Proving the ground-state spin of an eight-site piece of the triangular lattice as the repulsion varies

The sites, with one orbital each, lie on a triangular grid:

   1       2
 3   4   5   6
       7
     8

The 10 nearest-neighbour bonds are 3–4–5–6, 7–8, 1–3, 1–4, 2–5, 2–6, 4–7 and 5–7. The Hamiltonian is H = −t Σ hᵢⱼ + U Σ nᵢ↑nᵢ↓, where hᵢⱼ = Σσ (c†ᵢσ cⱼσ + h.c.) hops along a bond. Here t = 1, so energies are in units of t.

E(S) is the finite model's lowest energy with four electrons and total spin S. Which spin is lowest at each point of 6 ≤ U ≤ 16?

Lower bounds are rounded down, intervals where the spin is proved are rounded inwards, and those that contain a crossing outwards. Percentages come from the printed intervals.

The one-electron levels are −2.866, −1.732, −1, 0.211, 1 (twice), 1.655 and 1.732, so four free electrons close a shell below a gap of 0.732. Values on a grid prove nothing in between, but each E is a minimum of functions linear in U, and so is concave. It therefore lies above the chord through any two lower bounds, between their points, and below the straight line ⟨H(U)⟩ of any one trial state, whose slope is that state's number of doubly occupied sites. The lower bounds below come from verified Cholesky factorizations (the numbers of multiplets are 336 for S = 0 and 378 for S = 1; 0.3 s in all), and the lines from the lowest state at each point, rounded upwards.

U | E(0) ≥ | line above E(0) | E(1) ≥ | line above E(1) | other spins ≥
6 | −7.2551 | −8.2158 + 0.1602U | −7.1293 | −7.8318 + 0.1171U | −5.3875
7.8 | −7.0099 | −7.9108 + 0.1156U | −6.9481 | −7.6216 + 0.0864U | −5.3875
10 | −6.7968 | −7.6071 + 0.0811U | −6.7869 | −7.4072 + 0.0621U | −5.3875
10.8 | −6.7357 | −7.5134 + 0.0721U | −6.7399 | −7.3399 + 0.0556U | −5.3875
12 | −6.6562 | −7.3873 + 0.061U | −6.6782 | −7.2484 + 0.0476U | −5.3875
16 | −6.4647 | −7.0646 + 0.0376U | −6.5266 | −7.009 + 0.0302U | −5.3875

The lines above E(1) from U = 12 and 16 meet at U ≈ 13.759, at a height of −6.5935. The nearest rival chord, under E(0), is at −6.5720 there and clears both ends too, so S = 1 on that whole interval. Between U = 10 and 10.8, the chord under E(1) minus the line −7.6071 + 0.0811U above E(0) goes from 0.0092 to −0.00868, which gives S = 0 from 10 up to 10.411. Between U = 10.8 and 10, the chord under E(0) minus the line −7.3399 + 0.0556U above E(1) goes from 0.00372 to −0.0129, which gives S = 1 from 10.8 down to 10.63. The points were chosen one at a time, each near the middle of a long stretch that was still open. Using every interval's chords and the lines from its two ends, they decide this much:

point added | proved | share of the range left open
6 and 16 | S = 0 on (6, 7.25); S = 1 on (14.75, 16) | 75%
12 | S = 0 on (6, 7.47); S = 1 on (11.6, 16) | 41%
10 | S = 0 on (6, 7.67) and (7.96, 10.34); S = 1 on (11.08, 16) | 10%
10.8 | S = 0 on (6, 7.67) and (7.96, 10.41); S = 1 on (10.63, 16) | 5.1%
7.8 | S = 0 on (6, 10.41); S = 1 on (10.63, 16) | 2.2%

The singlet and the triplet cross somewhere in 10.41 ≤ U ≤ 10.63. At U = 10.8 their lines' slopes are 0.0721 and 0.0556, so raising U favours the triplet.